Delsarte–Yudin bounds for 56 pure states on ℂP⁵ with the image-screened repulsion 1/r − 1/√(r² + 0.16)

N = 56 pure states of a system with 6 levels act as classical particles. Unit vectors x and y have the distance r = √(1 − |⟨x,y⟩|²). The energy E sums 1/r − 1/√(r² + 0.16) over all 1540 pairs, and E₀ is its minimum.

Bounds are rounded outwards (lower ones down, upper ones up). Gaps come from the printed bounds.

Write 1/r − 1/√(r² + 0.16) as f(t), with t = |⟨x,y⟩|². The zonal polynomials of ℂP⁵ are P₁ = (6t − 1)/5, P₂ = (28t² − 14t + 1)/15, P₃ = (120t³ − 108t² + 24t − 1)/35, P₄ = (495t⁴ − 660t³ + 270t² − 36t + 1)/70, … By the addition theorem, each structure factor S_k = 1 + (1/28) Σ_pairs P_k(t) is a sum of squares. For h = Σ c_k P_k,
E = 1568 c₀ − 28 h(1) + Σ_pairs (f − h) + 28 Σ_(k≥1) c_k S_k,
so E₀ ≥ 1568 c₀ − 28 h(1) if h ≤ f and c₁, c₂, … ≥ 0.

Where should h touch f? The uniform moments are ⟨t^j⟩ = 1/6, 1/21, 1/56, … If S₁ to S_m vanished, a particle's 55 partners would have Σ t^j = 56⟨t^j⟩ − 1 = 25/3, 5/3, 0, … up to j = m. Rule m, the Gauss or Radau quadrature for these sums, puts w partners at each root t of a polynomial. As f's derivatives are nonnegative, its Hermite interpolant there is an h ≤ f. Each has c_k ≥ 0, and proves E₀ ≥ 28 Σ w f. The last column is the rule's own 1 + Σ w P_(m+1)(t), which no real configuration can make negative. All entries are calculated from the unrounded t and w.
m | polynomial | t (w) | f(t) | lower bound | S_(m+1)
1 | 33t − 5 | 5/33 (55) | 0.08984 | 138.34 | −0.75
2 | t(5t − 1) | 0 (13.33), 1/5 (41.67) | 0.07152, 0.09741 | 140.350 | 1.1
At m = 3, 8t² + 5t − 1 has a root outside (0, 1). Rule 2 has S₄ = 1.3, S₅ = 0.74, S₆ = 1.1, S₇ = 0.96, S₈ = 1.0, and nothing negative up to k = 14, so by duality those degrees add nothing.

For an explicit h of degree 2, round the nodes to 0, 0.2, 0.2 (doubled where h is tangent). Calculated unrounded and shown to 6 decimals, f's divided differences are
order 0: 0.071523, 0.097413, 0.097413
order 1: 0.12945, 0.167198
order 2: 0.188741
h = 0.071523 + 0.12945t + 0.188741t(t − 0.2)
= 0.071523 + 0.091702t + 0.188741t²
= 0.095795 + 0.15506 P₁ + 0.101111 P₂.
Here f − h = t(t − 0.2)² f⁽³⁾(ξ)/6 ≥ 0, h(1) = 0.351966 and E₀ ≥ 140.35.

The best of 988 numerical descents has, numerically, 56 inequivalent sites, with t from 0.0002 to 0.289. Its verified energy gives 140.350 ≤ E₀ ≤ 140.524. Random positions average 151.50, so the correlation energy (the amount that the upper bound saves) is 10.98. Relative to the correlation energy, the gap is 20% at degree 1 and 1.6% at 2.

Of the remaining gap of 0.174, Σ (f − h) supplies 92.6% (all shares are uncertified, and from unrounded values). Here the trial's pairs are assigned to the relaxed optimum's nearest shell in t:
r | partners, relaxed | partners, trial | share of gap
0.894 | 41.7 | 38.61 | 52.9%
1.000 | 13.3 | 16.39 | 39.7%
The S_k supply 7.4%. Forbidding P_k at degree 2 adds the last column to the relative gap. A 0 means zero within the solvers' tolerance.
k | c_k | relaxed S_k | trial S_k | share of gap | loss
1 | 0.155 | 0 | 6.4×10⁻⁵ | 0.2% | 275%
2 | 0.101 | 0 | 0.0044 | 7.2% | 18%

No slack term can exceed the gap, so a ground state has every r ≥ 0.5 (by interval bounds on the last f − h; the trial's least is 0.843) and S₁ ≤ 0.174/(28c₁) ≤ 0.041.